The total spin of the ground state of a Heisenberg magnet on a hexagon

Site i has spin sᵢ and spin vector Sᵢ (ħ = 1). How large can the total spin of a ground state be, and how much does a larger spin cost?
  (a) H = S₁·S₂ + S₁·S₆ + S₂·S₃ + S₃·S₄ + S₄·S₅ + S₅·S₆, with all spins 1/2
  (b) H = S₁·S₂ + S₁·S₆ + S₂·S₃ + S₃·S₄ + S₄·S₅ + S₅·S₆, with all spins 1
  (c) H = S₁·S₂ + 3S₁·S₆ + 3S₂·S₃ + S₃·S₄ + 3S₄·S₅ + S₅·S₆, with all spins 1

Bounds are rounded outwards (lower ones down, upper ones up). Percentages come from the rounded numbers as printed.

(a) First take 3a + 3b − c, where a = (1,2)(3,4)(5,6), b = (1,6)(2,3)(4,5), c = (1,4)(2,5)(3,6) are products of singlets (↑↓ − ↓↑)/√2. Between two of them, Sᵢ·Sⱼ is −3/4 or 3/4 times the overlap if their bonds link i to j in an odd or even number of steps, and otherwise 0. So
  ⟨a|H|a⟩ = (3/4)(−1 − 1 − 1) = −9/4
  ⟨a|b⟩ = 1/4, ⟨a|H|b⟩ = (3/16)(−1 − 1 − 1 − 1 − 1 − 1) = −9/8
  ⟨a|c⟩ = −1/4, ⟨a|H|c⟩ = (−3/16)(−1 − 1 − 1 − 1 − 1 − 1) = 9/8
  ⟨b|H|b⟩ = (3/4)(−1 − 1 − 1) = −9/4
  ⟨b|c⟩ = −1/4, ⟨b|H|c⟩ = (−3/16)(−1 − 1 − 1 − 1 − 1 − 1) = 9/8
  ⟨c|H|c⟩ = (3/4)(0) = 0
and ⟨H⟩ = [9·(−9/4) + 18·(−9/8) − 6·(9/8) + 9·(−9/4) − 6·(9/8)]/[9 + 18·(1/4) − 6·(−1/4) + 9 − 6·(−1/4) + 1] = −297/106 ≤ −2.8018.

Two groups of sites whose spins add up to p and q have, at total spin S, a scalar product of at least [S(S+1) − p(p+1) − q(q+1)]/2. When a block's field μ equals one of its allowed values of S, S(S+1)/2 − μS is least there. A multiplet of spin 1 or more has a member with Σᵢ Sᵢᶻ ≥ 1. On it, write H as the sum of the left sides in
  S₁·S₂ − (S₁ + S₂)ᶻ ≥ (2 − 2·(3/4))/2 − 1 = −3/4
  S₁·S₆ − (S₁ + S₆)ᶻ ≥ −3/4
  S₂·S₃ − (S₂ + S₃)ᶻ ≥ −3/4
  S₃·S₄ − (S₃ + S₄)ᶻ ≥ −3/4
  S₄·S₅ − (S₄ + S₅)ᶻ ≥ −3/4
  S₅·S₆ − (S₅ + S₆)ᶻ ≥ −3/4
  2Σᵢ Sᵢᶻ ≥ 2
The shared terms add up: −1 − 1 + 2 = 0 for S₁ᶻ, S₂ᶻ, S₆ᶻ, S₃ᶻ, S₄ᶻ, S₅ᶻ. So its energy is at least −5/2 = −2.5.

Every ground state therefore has spin 0, and reaching spin 1 costs at least −5/2 + 297/106 = 16/53 ≥ 0.3018. Numerically (uncertified) the two energies are −2.803 and −2.118, so that is 44% of the true cost.

(b) First take the state with
  S₂ + S₄ + S₆ (spin 3) and S₁ + S₃ + S₅ (spin 3) coupled to spin 0, with scalar product −12
In a group of sites at its largest spin p, Sᵢ acts as sᵢ/p times the group's spin, and an inner bond gives sᵢsⱼ. This gives ⟨H⟩ = −4/3 − 4/3 − 4/3 − 4/3 − 4/3 − 4/3 = −8.

A multiplet of spin 3 or more has a member with Σᵢ Sᵢᶻ ≥ 3. On it, write H as the sum of the left sides in
  S₁·S₂ − (S₁ + S₂)ᶻ ≥ (2 − 2·2)/2 − 1 = −2
  S₁·S₆ − (S₁ + S₆)ᶻ ≥ −2
  S₂·S₃ − (S₂ + S₃)ᶻ ≥ −2
  S₃·S₄ − (S₃ + S₄)ᶻ ≥ −2
  S₄·S₅ − (S₄ + S₅)ᶻ ≥ −2
  S₅·S₆ − (S₅ + S₆)ᶻ ≥ −2
  2Σᵢ Sᵢᶻ ≥ 6
Here −1 − 1 + 2 = 0 for S₁ᶻ, S₂ᶻ, S₆ᶻ, S₃ᶻ, S₄ᶻ, S₅ᶻ. So its energy is at least −6.

Every ground state therefore has spin at most 2, and reaching spin 3 costs at least −6 + 8 = 2. Numerically the two energies are −8.617 and −4.299, so that is 46% of the true cost.

(c) First take the state with
  the singlets S₁·S₆ = S₂·S₃ = S₄·S₅ = −2
A bond between separate factors of the state gives ⟨Sᵢᶻ⟩⟨Sⱼᶻ⟩. This gives ⟨H⟩ = 3·(−2) + 3·(−2) + 3·(−2) = −18.

A multiplet of spin 2 or more has a member with Σᵢ Sᵢᶻ ≥ 2. On it, write H as the sum of the left sides in
  S₁·S₂ − (S₁ + S₂)ᶻ ≥ −2
  3[S₁·S₆ − (S₁ + S₆)ᶻ] ≥ 3[(2 − 2·2)/2 − 1] = −6
  3[S₂·S₃ − (S₂ + S₃)ᶻ] ≥ −6
  S₃·S₄ − (S₃ + S₄)ᶻ ≥ −2
  3[S₄·S₅ − (S₄ + S₅)ᶻ] ≥ −6
  S₅·S₆ − (S₅ + S₆)ᶻ ≥ −2
  4Σᵢ Sᵢᶻ ≥ 8
Here −1 − 3 + 4 = 0 for S₁ᶻ, S₂ᶻ, S₄ᶻ; −3 − 1 + 4 = 0 for S₆ᶻ, S₃ᶻ, S₅ᶻ. So its energy is at least −16.

Every ground state therefore has spin at most 1, and reaching spin 2 costs at least −16 + 18 = 2. Numerically the two energies are −18.894 and −13.702, so that is 39% of the true cost.